Two strictly correlated electrons in an exponential cloud with a power-law core

In continuous three-dimensional space, two electrons have a density ρ that is the sum of a part ∝ (1 + r²/4)⁻⁴, holding 0.25, and a part ∝ exp(−r), holding 1.75. Pairs at distance d repel with w = 1/d. V is the least mean repulsion of any plan, a joint distribution of the two positions with density ρ.

Bounds on the repulsion are rounded outwards (lower ones down, upper ones up). Gaps come from the printed numbers.

The distance is at most r₁ + r₂, with equality on opposite sides of the centre. Its mean is therefore at most ∫rρ ≈ 0.25·1.698 + 1.75·3 ≈ 5.675, and as w is falling and convex, V ≥ w(∫rρ) ≥ 0.176. Placing the second electron at −r₁ gives V ≤ ∫ρ/(4r) ≤ 0.272. Convexity also makes it best to match small radii with large ones, since swapping partners brings two distances closer together whenever one pair has both larger radii. With N(r) the mean number within r, the optimal plan has N(r₁) = t and N(r₂) = 2 − t, for t uniform in (0, 1). The two radii meet at r = 2.49.

To bound its energy, cut t into K equal slices. Since w is convex, a pair's mean repulsion in a slice is at least w at its mean distance (Jensen), and at most the chord of w there, drawn across all distances that the positions' ranges allow (w at the least, if they are unbounded). For K = 5, with the chords from unrounded radii:
t | inner radius | outer radius | mean distance | repulsion ≥ | ≤
0 to 0.2 | 0 to 0.993 | 5.15 to ∞ | 0.703 + 6.52 | 0.1384 | 0.1942
0.2 to 0.4 | 0.993 to 1.39 | 4.10 to 5.15 | 1.20 + 4.57 | 0.1733 | 0.1762
0.4 to 0.6 | 1.39 to 1.74 | 3.43 to 4.10 | 1.566 + 3.745 | 0.1882 | 0.1901
0.6 to 0.8 | 1.74 to 2.10 | 2.92 to 3.43 | 1.922 + 3.163 | 0.1966 | 0.1982
0.8 to 1 | 2.10 to 2.49 | 2.49 to 2.92 | 2.291 + 2.695 | 0.2005 | 0.2019

Averaging over the slices, with the last upper bound standing for V in gap/V:
K | V ≥ | V ≤ | gap/V | time
1 | 0.176 | 0.403 | 126% | <0.01 s
2 | 0.178 | 0.237 | 33% | <0.01 s
5 | 0.17940 | 0.19212 | 7.1% | 0.01 s
20 | 0.17995 | 0.18150 | 0.86% | 0.04 s
100 | 0.180043 | 0.180209 | 0.092% | 0.2 s
500 | 0.1800536 | 0.1800747 | 0.012% | 0.9 s

The dual certificate is the Kantorovich potential u, with u′(r) = w′(r + f), where f is the partner's radius, and u(∞) = 0. Then u(r₁) + u(r₂) − w(d) is greatest on the plan, where it equals 0.339, so V = ∫ρu − 0.339. Uncertified values:
r | N(r) | f | w(r + f) | u(r) | u(f)
0.31 | 0.010 | 9.15 | 0.106 | 0.337 | 0.108
0.56 | 0.049 | 7.08 | 0.131 | 0.333 | 0.137
0.88 | 0.152 | 5.55 | 0.156 | 0.327 | 0.168
1.2 | 0.300 | 4.54 | 0.174 | 0.318 | 0.195
1.5 | 0.462 | 3.864 | 0.186 | 0.308 | 0.217
1.7 | 0.575 | 3.50 | 0.192 | 0.301 | 0.230
2 | 0.744 | 3.05 | 0.198 | 0.290 | 0.248
2.3 | 0.905 | 2.68 | 0.201 | 0.278 | 0.262
2.6 | 1.056 | 2.37 | 0.201 | 0.266 | 0.275
3.2 | 1.316 | 1.89 | 0.196 | 0.242 | 0.294
4.1 | 1.601 | 1.39 | 0.182 | 0.209 | 0.312
5.6 | 1.854 | 0.866 | 0.155 | 0.167 | 0.327